Casimir bounds for Cr₆ as a singly bridged pair of triangles

All 6 sites are Cr³⁺ (s = 3/2). H = Σ J Sᵢ·Sⱼ over 7 bonds (model values, cm⁻¹):
J = 12 on 4–5, 4–6
J = 10 on 1–2, 1–3, 2–3, 5–6
J = 8 on 3–4
Bound E₀, the lowest of its 4096 energies, by splitting H into solvable pieces.

Bounds are rounded outwards (lower ones down, upper ones up). Gaps, the slack and its shares come from the printed numbers.

If H is a sum of pieces, E₀ is at least the sum of their lowest eigenvalues. S(A) sums the spins on the sites A, so S(A)² = Σ s(s+1) + 2Σ Sᵢ·Sⱼ. Two such spins of sizes a and b, coupled to c (written a ⊗ b → c), have S(A)·S(B) = [c(c+1) − a(a+1) − b(b+1)]/2. Images are under the 4 symmetries generated by (1 2) and (5 6).

Minimizing each bond, E₀ ≥ −4×10×(3/2)×(3/2 + 1) − 8×(3/2)×(3/2 + 1) − 2×12×(3/2)×(3/2 + 1) = −270. That would need S₃·S(1,2,4) = −3×3.75 = −11.25, below its minimum −8.25.

A star is a site with some of its neighbours. A linear program shares the couplings among stars:
  5 S₃·S(1,2,4) ≥ −5×(3/2)×(9/2 + 1) = −41.25
  3 S₄·S(3,5,6) ≥ −3×(3/2)×(9/2 + 1) = −24.75
  5 S₁·S(2,3) ≥ −5×(3/2)×(3 + 1) = −30; likewise S₂·S(1,3)
  4 S₄·S(5,6) ≥ −4×(3/2)×(3 + 1) = −24
  5 S₅·S(4,6) ≥ −5×(3/2)×(3 + 1) = −30; likewise S₆·S(4,5)
Pairs in several pieces get their full J: 2×5 = 10 on 1–2, 1–3, 5–6; 5 + 3 = 8 on 3–4; 5 + 4 + 3 = 12 on 4–5 (and pairs equivalent by symmetry). So E₀ ≥ −41.25 − 24.75 − 2×30 − 24 − 2×30 = −210. No weights do better: ⟨Sᵢ·Sⱼ⟩ = −3 on 1–2, 1–3, 2–3, 4–5, 4–6, 5–6; −2.25 on 3–4 obeys all such inequalities at this energy. But it makes S(1,2,3)² = 11.25 + 2×(−3×3) = −6.75, below its minimum 0.75.

Adding triangles:
  5 S(1,2,3)² ≥ 5×(1/2)×(3/2) = 3.75
  2 S₄·S(3,5) ≥ −2×(3/2)×(3 + 1) = −12; likewise S₄·S(3,6)
  5 S(4,5,6)² ≥ 5×(1/2)×(3/2) = 3.75
  4 S₃·S₄ ≥ −4×(3/2)×(3/2 + 1) = −15
Pairs in several pieces get their full J: 4 + 2×2 = 8 on 3–4; 10 + 2 = 12 on 4–5 (and pairs equivalent by symmetry). Subtract the squares' s(s+1) terms, 30×3.75 = 112.5. So E₀ ≥ 3.75 − 2×12 + 3.75 − 15 − 112.5 = −144.

S(A)², S(B)² and S(A)·S(B) commute, so mixed pieces are solvable too, bonded or not:
  8 S₄·S(3,5,6) + (12/7) S(3,5,6)² is least at 3/2 ⊗ 7/2 → 2: 8×(−27/4) + (12/7)×(63/4) = −27
  5 S(1,2,3)² ≥ 5×(1/2)×(3/2) = 15/4
  −(24/7) S₃·S(5,6) + (9/7) S(5,6)² is least at 3/2 ⊗ 2 → 7/2: −(24/7)×3 + (9/7)×6 = −18/7
  2 S(4,5,6)² ≥ 2×(1/2)×(3/2) = 3/2
Pairs in several pieces get their full J: 24/7 − 24/7 = 0 on 3–5; 8 + 4 = 12 on 4–5; 4 + 24/7 + 18/7 = 10 on 5–6. Subtract the squares' s(s+1) terms, (201/7)×(15/4) = 3015/28. So E₀ ≥ −27 + 15/4 − 18/7 + 3/2 − 3015/28 = −132.

Any state's mean energy bounds E₀ from above. A collinear state with 2, 4 down frustrates 1–3, 5–6 and gives −2×27 − 2×22.5 − 18 + 2×22.5 = −72. In a coupled state Sᵢ acts as gᵢS(A) (projection theorem), with g = 1 at first. Joining A to B adds the energy K times the product S(A)·S(B), where K = Σ J gᵢgⱼ over the bonds between them:
  S₅ with S₆, 3/2 ⊗ 3/2 → 1: product (2 − 3.75 − 3.75)/2 = −2.75, K = 10, energy −27.5; g scales by 1/2 and 1/2.
  S₄ with S(5,6), 3/2 ⊗ 1 → 1/2: product (0.75 − 3.75 − 2)/2 = −2.5, K = 2×12×(1/2) = 12, energy −30; g scales by (3.75 − 2.5)/0.75 = 5/3 and −2/3.
  S₁ with S₂, 3/2 ⊗ 3/2 → 1: product (2 − 3.75 − 3.75)/2 = −2.75, K = 10, energy −27.5; g scales by 1/2 and 1/2.
  S(1,2) with S(4,5,6), 1 ⊗ 1/2 → 3/2: product (3.75 − 2 − 0.75)/2 = 0.5, K = 0, energy 0; g scales by (2 + 0.5)/3.75 = 2/3 and 1/3.
  S(1,2,4,5,6) with S₃, 3/2 ⊗ 3/2 → 0: product (0 − 3.75 − 3.75)/2 = −3.75, K = 2×10×(1/3) + 8×(5/9) = 100/9, energy −125/3.
So E₀ ≤ −2×27.5 − 30 − 125/3 = −380/3, with S = 0.

method | certified E₀ | relative gap to −129.16
7 bonds | ≥ −270.00 | 109%
+ 12 stars | ≥ −210.00 | 63%
+ 2 triangles | ≥ −144.00 | 11%
4 pieces as above | ≥ −132.00 | 2.2%
SDP, ⟨O†O⟩ ≥ 0 for O linear in the spins (8 moments, <0.1 s) | ≥ −150.76 | 17%
SDP, O quadratic (57 moments, <0.1 s) | ≥ −131.74 | 2.0%
collinear | ≤ −72.00 | 44%
coupled | ≤ −126.66 | 1.9%
diagonalization (blocks ≤ 120, <0.1 s) | −129.17 to −129.16 | 0

Uncertified ⟨Sᵢ·Sⱼ⟩, averaged over images, in the ground state (coupled state in brackets): −2.75 (−2.75) on 1–2, −1.20 (−1.25) on 1–3, −2.67 (−2.08) on 3–4, −1.20 (−1.25) on 4–5, −2.75 (−2.75) on 5–6. The last split's slack, −129.16 + 132 = 2.84, divides among its pieces by how far their means in that state (from unrounded correlations) exceed their minima:
piece | mean | minimum | share with images
5 S(1,2,3)² | 4.75 | 3.75 | 35%
8 S₄·S(3,5,6) + (12/7) S(3,5,6)² | −26.18 | −27 | 29%
−(24/7) S₃·S(5,6) + (9/7) S(5,6)² | −1.95 | −18/7 | 22%
2 S(4,5,6)² | 1.90 | 1.5 | 14%

Diagonalization finds S = 0 for the ground state. It puts other total spins, led by 1, above −127.35, so at least 1.81 cm⁻¹ higher.